Sturmian bounds for LiH₅⁷⁺ as a piece of the triangular lattice

Nuclei 1–6, of charges 1, 3, 1, 1, 1, 1, are fixed in the xy plane at (0,0), (1,1), (2,2), (3,1), (4,0) and (5,1), with x in units of 0.25 and y in units of 0.25√3. An electron in ℝ³, at distances r₁, …, r₆ from them, has H = −½Δ − 1/r₁ − 3/r₂ − 1/r₃ − 1/r₄ − 1/r₅ − 1/r₆ in atomic units. We enclose its ground energy E.

Bounds are rounded outwards (lower ones down, upper ones up), and the ratios Mv/v up for E's lower bound and down for its upper one. Gaps and percentages of −E come from the printed bounds.

The point group is Cs, and no two sites are equivalent. The table gives the distances Rᵢⱼ, the potential of the other charges Zⱼ, and ⟨H⟩ (rounded up) in each nucleus's own 1s orbital. Distances, overlaps and matrices are shown rounded, but used unrounded.
site | to 1 | to 2 | to 3 | to 4 | to 5 | to 6 | Σ Zⱼ/Rᵢⱼ | 1s energy
1 | 0 | 0.5 | 1 | 0.866 | 1 | 1.32 | 9.91 | −6.05
2 | 0.5 | 0 | 0.5 | 0.5 | 0.866 | 1 | 8.15 | −11.8
3 | 1 | 0.5 | 0 | 0.5 | 1 | 0.866 | 11.2 | −6.31
4 | 0.866 | 0.5 | 0.5 | 0 | 0.5 | 0.5 | 13.2 | −6.65
5 | 1 | 0.866 | 1 | 0.5 | 0 | 0.5 | 9.46 | −6.07
6 | 1.32 | 1 | 0.866 | 0.5 | 0.5 | 0 | 8.91 | −5.88
Site 2 gives E ≤ −11.8, and merging all 8 units of charge gives E ≥ −32.

In the inner product of −½Δ + k²/2, k/rᵢ = Σₙ Pᵢₙ/n, where Pᵢₙ projects on the n² Sturmians of shell n about site i (hydrogen orbitals, all with exponent k). So H ≥ −k²/2 exactly when K = Σ ZᵢPᵢₙ/n is at most k (Birman–Schwinger). Past shell N, replacing 1/n by 1/(N+1) raises K and gives a lower bound on E, while replacing it by 0 gives an upper bound. As Σₙ Pᵢₙ = 1, either leaves a finite matrix.

For N = 1, K ≤ 4 + ½Σ ZᵢPᵢ₁, and that sum's nonzero eigenvalues are those of Mᵢⱼ = S(Rᵢⱼ)Zⱼ, with the overlap S(R) = (1+kR)e^(−kR). For a positive v, the top one lies between the least and greatest (Mv)ᵢ/vᵢ (Collatz–Wielandt). At k = 5.7, S(0.5) = 0.223, S(0.866) = 0.043, S(1) = 0.022 and S(1.32) = 0.0045. Here are M and a v:
M | 1 | 2 | 3 | 4 | 5 | 6 | v | Mv/v
1 | 1 | 0.668 | 0.022 | 0.043 | 0.022 | 0.005 | 1 | 2.429
2 | 0.223 | 3 | 0.223 | 0.223 | 0.043 | 0.022 | 2 | 3.367
3 | 0.022 | 0.668 | 1 | 0.223 | 0.022 | 0.043 | 1 | 2.647
4 | 0.043 | 0.668 | 0.223 | 1 | 0.223 | 0.223 | 1 | 3.047
5 | 0.022 | 0.128 | 0.022 | 0.223 | 1 | 0.223 | 1 | 1.747
6 | 0.005 | 0.067 | 0.043 | 0.223 | 0.223 | 1 | 1 | 1.628
So K ≤ 4 + 3.367/2 ≤ 5.7, and E ≥ −16.245.
For the upper bound, K ≥ Σ ZᵢPᵢ₁. At k = 3.8, S(0.5) = 0.434, S(0.866) = 0.160, S(1) = 0.107 and S(1.32) = 0.040. Here are M and a v:
M | 1 | 2 | 3 | 4 | 5 | 6 | v | Mv/v
1 | 1 | 1.301 | 0.107 | 0.160 | 0.107 | 0.040 | 6 | 4.032
2 | 0.434 | 3 | 0.434 | 0.434 | 0.160 | 0.107 | 12 | 3.839
3 | 0.107 | 1.301 | 1 | 0.434 | 0.107 | 0.160 | 7 | 3.948
4 | 0.160 | 1.301 | 0.434 | 1 | 0.434 | 0.434 | 8 | 3.830
5 | 0.107 | 0.479 | 0.107 | 0.434 | 1 | 0.434 | 4 | 3.979
6 | 0.040 | 0.322 | 0.160 | 0.434 | 0.434 | 1 | 3 | 4.475
So K reaches 3.830 ≥ 3.8, and E ≤ −7.22.

More shells, with k tuned, give these bounds in interval arithmetic. Only functions invariant under Cs are needed, as the ground state is positive.
N | functions | tail 8/(N+1) | lower | upper | gap/(−E) | time
1 | 6 | 4 | −15.9 | −7.4 | 68% | 60 ms
2 | 24 | 8/3 | −13.2 | −10.3 | 23% | 30 ms
3 | 60 | 2 | −12.70 | −11.78 | 7.4% | 50 ms
4 | 120 | 8/5 | −12.57 | −12.20 | 3.0% | 50 ms
6 | 336 | 8/7 | −12.49 | −12.37 | 0.97% | 0.1 s
8 | 720 | 8/9 | −12.470 | −12.416 | 0.43% | 0.6 s
11 | 1716 | 2/3 | −12.459 | −12.435 | 0.19% | 6.7 s
From N = 6 to 11 the gap falls like N^−2.7. The upper bound passes site 2's −11.8 by N = 4. An uncertified Ritz calculation in 303 Gaussians gives −12.449.

A cut only misprices the weight beyond it. Here, uncertified, are the N = 11 trial state's weights ⟨Pᵢₙ⟩ in percent, the Gaussians' ⟨1/rᵢ⟩ = −∂E/∂Zᵢ, and the same derivative of the N = 2 lower bound.
site | n=1 | 2 | 3 | 4 | 5 | n>5 | ⟨1/rᵢ⟩ | at N=2
1 | 13.7 | 40.6 | 32.3 | 7.5 | 2.5 | 3.4 | 1.72 | 1.95
2 | 78.1 | 19.0 | 2.3 | 0.3 | 0.1 | 0.2 | 3.23 | 3.86
3 | 22.1 | 47.2 | 22.4 | 3.6 | 1.7 | 3.0 | 1.99 | 2.13
4 | 33.2 | 43.6 | 15.8 | 3.1 | 1.4 | 2.9 | 2.23 | 2.28
5 | 5.8 | 24.0 | 36.4 | 18.7 | 5.7 | 9.4 | 1.34 | 1.57
6 | 3.5 | 17.3 | 32.9 | 24.6 | 8.6 | 13.1 | 1.18 | 1.50
So ⟨−½Δ⟩ ≈ −12.45 + 1.72 + 3×3.23 + 1.99 + 2.23 + 1.34 + 1.18 ≈ 5.7. Cutting only some sites from 8 shells to 2 drops the lower bound from −12.47 to −12.71 for {6} (1.9% of −E), −12.64 for {5} (1.4%), −12.54 for {1} (0.56%), −12.52 for {3} (0.40%), −12.52 for {4} (0.40%) and −12.48 for {2} (0.080%).

Taking one nucleus away, with the others fixed, releases its repulsion less the rise in E:
removed | N | new E | repulsion lost | net energy released
1 | 10 | [−10.829, −10.802] | [9.910, 9.911] | [8.253, 8.305]
2 | 10 | [−5.7450, −5.7415] | [24.464, 24.465] | [17.746, 17.775]
3 | 10 | [−10.587, −10.557] | [11.154, 11.155] | [9.252, 9.307]
4 | 10 | [−10.372, −10.339] | [13.154, 13.155] | [11.034, 11.092]
5 | 10 | [−11.171, −11.145] | [9.464, 9.465] | [8.150, 8.201]
6 | 10 | [−11.316, −11.293] | [8.910, 8.911] | [7.744, 7.792]
Losing nucleus 2 provably releases most among these.